Weighted Anderson clusters for the spin-1 Heisenberg J₂–J₃ chain

Each site n ∈ ℤ has a spin Sₙ of length 1 (ħ = 1), and

H = Σₙ [Sₙ·Sₙ₊₂ + Sₙ·Sₙ₊₃].

Bound the ground-state energy per site, e, by sharing each coupling among its copies in a finite cluster, equally and then optimally.

Gaps come from the printed, rounded bounds.

If the translates of K add up to H, then e is at least K's lowest level. All bounds are verified and rounded outwards. On S₁…S₄, equal shares give

K = (1/2) (S₁·S₃ + S₂·S₄) + S₁·S₄.

For total spin 0, with S₁ + S₂ of length 0, 1 or 2, the matrix is [[0, 0, 0], [0, −1, 0], [0, 0, −3]]. The sectors of K begin at −3 for total spin 0 (3 multiplets), −2.810 for 1 (6), −2.249 for 2 (6), −0.618 for 3 (3) and 2 for 4 (1). So e ≥ −3.

On S₁…S₆, equal shares give

K = (1/4) (S₁·S₃ + S₂·S₄ + S₃·S₅ + S₄·S₆) + (1/3) (S₁·S₄ + S₂·S₅ + S₃·S₆).

The lowest sectors of K begin at −2.4913 for total spin 0 (15 multiplets), −2.393 for 1 (36), −1.945 for 2 (40) and −1.281 for 3 (29). So e ≥ −2.492.

The lowest multiplet has ⟨S₁·S₃⟩ = −1.30, ⟨S₂·S₄⟩ = −0.25, ⟨S₃·S₅⟩ = −0.25 and ⟨S₄·S₆⟩ = −1.30; ⟨S₁·S₄⟩ = −1.60, ⟨S₂·S₅⟩ = −1.95 and ⟨S₃·S₆⟩ = −1.60. To first order, moving part of a positive coupling to a copy with a higher mean raises the level, though the joint optimum need not follow this for every copy. Optimizing and rounding gives

K = 0.18 S₁·S₃ + 0.32 S₂·S₄ + 0.32 S₃·S₅ + 0.18 S₄·S₆ + 0.3 S₁·S₄ + 0.4 S₂·S₅ + 0.3 S₃·S₆.

The lowest sectors of K begin at −2.391 for total spin 0, −2.401 for 1, −1.961 for 2 and −1.256 for 3. So e ≥ −2.401. This cluster's −2.397 in the table below uses the shares before rounding.

Matrix-product states of bond dimension χ give e ≤ −1.628 (χ = 2), −1.777 (χ = 4), −1.875 (χ = 8), −1.960 (χ = 16), −1.989 (χ = 32) and −1.996 (χ = 48). The table has each cluster's lower bound with equal shares, that level's total spin, and the bound with optimized shares. A gap is the distance to −1.996 as a fraction of |e| ≈ 1.996.

cluster | states | equal shares | total spin | gap | optimized | gap | time
S₁…S₄ | 81 | −3 | 0 | 50% | −3 | 50% | 0.01 s
S₁…S₅ | 243 | −2.618 | 0 | 31% | −2.617 | 31% | 0.02 s
S₁…S₆ | 729 | −2.492 | 0 | 25% | −2.397 | 20% | 0.05 s
S₁…S₇ | 2187 | −2.340 | 1 | 17% | −2.220 | 11% | 0.1 s
S₁…S₈ | 6561 | −2.232 | 1 | 12% | −2.160 | 8.2% | 0.5 s
S₁…S₉ | 19683 | −2.211 | 1 | 11% | −2.130 | 6.7% | 1 s

So −2.130 ≤ e ≤ −1.996. The lower bound comes from the row S₁…S₉, by a separate certificate that is not printed. On S₁…S₇ optimizing gains 0.120. With the rest kept equal, reweighting Sₙ·Sₙ₊₂ alone recovers 91% of the unrounded gain; Sₙ·Sₙ₊₃ alone, 75% (separate gains need not add up).

On S₁…S₉, the rounded shares below, listed from left to right, prove e ≥ −2.134. This cluster's −2.130 in the table above uses the shares before rounding. At the optimum, some state of the lowest level gives all copies of a term one mean. The means are uncertified.

term | copies' means at equal shares | new shares | common mean at the optimum | trial state
Sₙ·Sₙ₊₂ | −1.36, −0.89, −0.64, −0.93, −0.64, −0.89, −1.36 | 0.04, 0.14, 0.21, 0.22, 0.21, 0.14, 0.04 | −0.957 | −0.917
Sₙ·Sₙ₊₃ | −1.25, −1.26, −1.25, −1.25, −1.26, −1.25 | 0.13, 0.21, 0.16, 0.16, 0.21, 0.13 | −1.173 | −1.080

Periodic rings have the uncertified energies per site −1.5370 for 8 sites (above [−2.130, −1.996]), −1.9411 for 9 (above) and −2.1139 for 10 (inside).

With coupling J on Sₙ·Sₙ₊₃, the cluster S₁…S₆ has these rounded best shares. The upper bounds use χ ≤ 16.

J | equal-share bound | shares of Sₙ·Sₙ₊₂ | Sₙ·Sₙ₊₃ | e ≥ | e ≤
0.25 | −1.570 | 0.23, 0.27, 0.27, 0.23 | 0.085, 0.08, 0.085 | −1.561 | −1.412
0.5 | −1.790 | 0.2, 0.3, 0.3, 0.2 | 0.19, 0.12, 0.19 | −1.772 | −1.521
1.5 | −3.381 | 1/6, 1/3, 1/3, 1/6 | 0.5, 0.5, 0.5 | −3.303 | −2.510
2 | −4.310 | 0, 1/3, 1/3, 1/3 | 2/3, 2/3, 2/3 | −4.251 | −3.149